Relaxation rate of a facilitated spin chain with a softened constraint

In equilibrium the sites of an infinite chain independently hold 0 or 1, with probabilities 1/3 and 2/3. Site i is redrawn at rate 1 if at least one of the sets {i − 1}, {i − 2, i + 1}, {i − 2, i + 2} and {i + 1, i + 2} holds only 1's, and at rate 1/10 otherwise. Bound the generator's gap Δ.

All bounds are rounded outwards (lower ones down, upper ones up). The percentage width comes from the printed bounds, as does the percentage after “at least”, which is rounded down.

Minus the generator is H = Σhᵢ, where hᵢ = g(1 − average over site i), and the rate g depends on the context, which is written with a dot for that site. Comparison with independent sites gives Δ ≥ 1/10.

On 2 free sites (in parentheses) between fixed ones, the nonzero blocks of H are
00(00,01,10,11)00 (and 1 more with this spectrum): [[4,−2,−2,0], [−1,3,0,−2], [−1,0,21,−20], [0,−1,−10,11]]/30, characteristic polynomial x(10x − 1)(100x² − 120x + 17), eigenvalues 0, 1/10, (6 − √19)/10, (6 + √19)/10
00(00,01,10,11)10 (and 2 more with this spectrum): [[4,−2,−2,0], [−1,21,0,−20], [−1,0,21,−20], [0,−10,−10,20]]/30, characteristic polynomial x(10x − 7)(10x² − 15x + 2), eigenvalues 0, (15 − √145)/20, 7/10, (15 + √145)/20
00(00,01,10,11)11 (and 3 more with this spectrum): [[22,−20,−2,0], [−10,30,0,−20], [−1,0,21,−20], [0,−10,−10,20]]/30, eigenvalues 0, 1/2, 1, 8/5
01(00,01,10,11)01 (and 6 more with this spectrum): [[4,−2,−2,0], [−1,3,0,−2], [−1,0,3,−2], [0,−1,−1,2]]/3, eigenvalues 0, 1 (×2), 2

On 3 free sites, the slowest blocks of H are
00(000,001,010,011,100,101,110,111)00: [[6,−2,−2,0,−2,0,0,0], [−1,5,0,−2,0,−2,0,0], [−1,0,23,−20,0,0,−2,0], [0,−1,−10,31,0,0,0,−20], [−1,0,0,0,23,−2,−20,0], [0,−1,0,0,−1,22,0,−20], [0,0,−1,0,−10,0,31,−20], [0,0,0,−10,0,−10,−10,30]]/30, characteristic polynomial x(100x² − 180x + 59)(5000x⁵ − 19500x⁴ + 25250x³ − 13255x² + 2762x − 191), eigenvalues 0, 0.147, 0.225, (9 − √22)/10, 0.580, …
00(000,001,010,011,100,101,110,111)01: [[6,−2,−2,0,−2,0,0,0], [−1,5,0,−2,0,−2,0,0], [−1,0,23,−20,0,0,−2,0], [0,−1,−10,31,0,0,0,−20], [−1,0,0,0,41,−20,−20,0], [0,−1,0,0,−10,31,0,−20], [0,0,−1,0,−10,0,31,−20], [0,0,0,−10,0,−10,−10,30]]/30, eigenvalues 0, 0.147, 0.229, 0.455, 1.02, …

A short certificate, checked exactly, is M = 0.56{h₁,h₂} + 0.44{h₂,h₃} + {h₁,h₃} + ΣᵢΣ_P aᵢ(P) g(P) Pᵢ ≥ 0, where h = Σg(P) P, with one projector P for each context:
context | g | a₁, a₂, a₃ | g − Σa
00·00 | 1/10 | 0.12, −0.15, −0.09 | 0.22
00·01 | 1/10 | 0.05, 0, −0.17 | 0.22
00·10 | 1/10 | 0.25, −0.09, −0.28 | 0.22
00·11 | 1 | 0.52, 0.17, 0.09 | 0.22
01·00 | 1 | 0.05, 0.5, 0.23 | 0.22
01·01 | 1 | 0.2, 0.1, 0.48 | 0.22
01·10 | 1 | 0, 0.35, 0.43 | 0.22
01·11 | 1 | 0, 0.3, 0.48 | 0.22
10·00 | 1/10 | 0.15, 0.5, −0.77 | 0.22
10·01 | 1 | 0.5, −0.45, 0.73 | 0.22
10·10 | 1 | −0.2, −0.2, 1.18 | 0.22
10·11 | 1 | 1, 0, −0.22 | 0.22
11·00 | 1 | 0.04, 0.35, 0.39 | 0.22
11·01 | 1 | 0, 0.5, 0.28 | 0.22
11·10 | 1 | −0.1, 0.75, 0.13 | 0.22
11·11 | 1 | 0.1, 0.15, 0.53 | 0.22
The anticommutators have total weight 1 at each distance up to 2, as in H², and farther terms commute and have products ≥ 0. So the translates of M add up to at most H² − 0.22H, and Δ ≥ 0.22.

Upper bounds. A test function Σₓe^(ikx)uₓ gives Δ ≤ f/S, its Dirichlet form over its variance, per site. Below, [w] is 1 where the string w occurs and 0 elsewhere. For u = [0000] at k = 0, f sums probability × rate × |change|² over one direction of each move that contributes: 000(1→0)000 2/2187 × 1/30 × 16; 000(1→0)001 4/2187 × 1/30 × 9; 000(1→0)01 4/729 × 1/30 × 4; 000(1→0)10 4/729 × 1/30 × 1; 000(1→0)11 8/729 × 1/3 × 1; 100(1→0)000 4/2187 × 1/30 × 9; 100(1→0)001 8/2187 × 1/30 × 4; 100(1→0)01 8/729 × 1/30 × 1; 10(1→0)000 4/729 × 1/30 × 4; 10(1→0)001 8/729 × 1/30 × 1; 1(1→0)000 4/243 × 1/3 × 1. S is the Fourier sum of the covariances at all distances, and both come from unrounded values. The best few distinct bounds from each length of string, with k the best multiple of π/2 or π/3 for each u:
u | mean | covariance at distance 0, 1, … | k | S | f | Δ ≤
[0] | 1/3 | 2/9 | 0 | 2/9 | 83/405 | 83/90
[00] | 1/9 | 8/81, 2/81 | 0 | 4/27 | 58/405 | 29/30
[01] | 2/9 | 14/81, −4/81 | π | 22/81 | 13/45 | 117/110
[000] | 1/27 | 26/729, 8/729, 2/729 | 0 | 46/729 | 167/3645 | 167/230
[101] | 4/27 | 92/729, −16/729, 8/729 | π | 140/729 | 764/3645 | 191/175
[0000] | 1/81 | 80/6561, 26/6561, 8/6561, 2/6561 | 0 | 152/6561 | 446/32805 | 223/380
[00000] | 1/243 | 242/59049, 80/59049, 26/59049, 8/59049, … | 0 | 158/19683 | 0.00508 | 0.633
[000000] | 1/729 | 0.00137, 0.000455, 80/531441, 26/531441, … | 0 | 0.002717 | 0.001875 | 0.691
Optimizing u on 2, 3, 7, 9 sites (2, 4, 64, 256 parameters, 0.6 s) gives Δ ≤ 0.878, 0.694, 0.482, 0.480 at k = 0.

Lower bounds. Let εₘ be the least nonzero level of m consecutive terms with the worst fixed boundary. Terms more than 2 apart commute, so their products are ≥ 0, and ‖h‖ ≤ 1. Squaring the block and adding its translates, as Knabe did, then gives Δ ≥ (mεₘ − 2²)/(m − 2), which no length below makes positive. More flexibly, a semidefinite program makes Σᵢⱼhᵢhⱼ/(m − |i − j|) − γΣhᵢ/m + Y⊗1 − 1⊗Y ≥ 0 on the block, where Y acts on the excited states of m − 1 terms, within each class of strings that they connect. Over all translates Y cancels and only distant products are missing, so H² ≥ γH and Δ ≥ γ.
m | largest matrix | εₘ ≥ | that boundary | unknowns in Y | γ | seconds
3 | 8 | 0.1468 | 00…00 | 96 | 0.289 | 0.05
4 | 16 | 0.1957 | 00…00 | 448 | 0.384 | 0.1
5 | 32 | 0.2393 | 00…00 | 1920 | 0.440 | 2
6 | 64 | 0.2645 | 00…00 | 7936 | 0.468 | 98
7 | 128 | 0.2706 | 00…00 | – | not run | 0.2
8 | 256 | 0.2714 | 00…00 | – | not run | 0.6

What mattered at m = 5. Each version of that inequality is limited by a worst block state (uncertified), whose products at distance 0, 1, … add up to about the best γ, in units of its energy. With Y = 0 it has 63, 20, 14, 3, <1% of its energy on successive terms, whereas Y forces equal shares.
version | % of its energy in the leading contexts | products by distance | γ
Y = 0 | 00·11: 50, 00·01: 13, 00·00: 13, 00·10: 9, the rest: 15 | 0.692, −0.209, −0.375, 0.015, 0.002 | 0.125
no products beyond distance 2 | 00·00: 72, 01·00: 8, 11·00: 6, 00·11: 6, the rest: 8 | 0.288, −0.060, 0.069 | 0.296
full | 00·00: 37, 11·00: 20, 00·11: 15, 01·00: 8, the rest: 20 | 0.527, −0.220, 0.010, 0.081, 0.042 | 0.440

So 0.468 ≤ Δ ≤ 0.480, a width of 2.5% of the upper bound. The level ε₈ ≤ 0.2715, with 45, 31, 15, 6, 2, 1, <1, ≈0% of its energy on successive terms, lies at least 41% below Δ: the ends put it inside the bulk gap.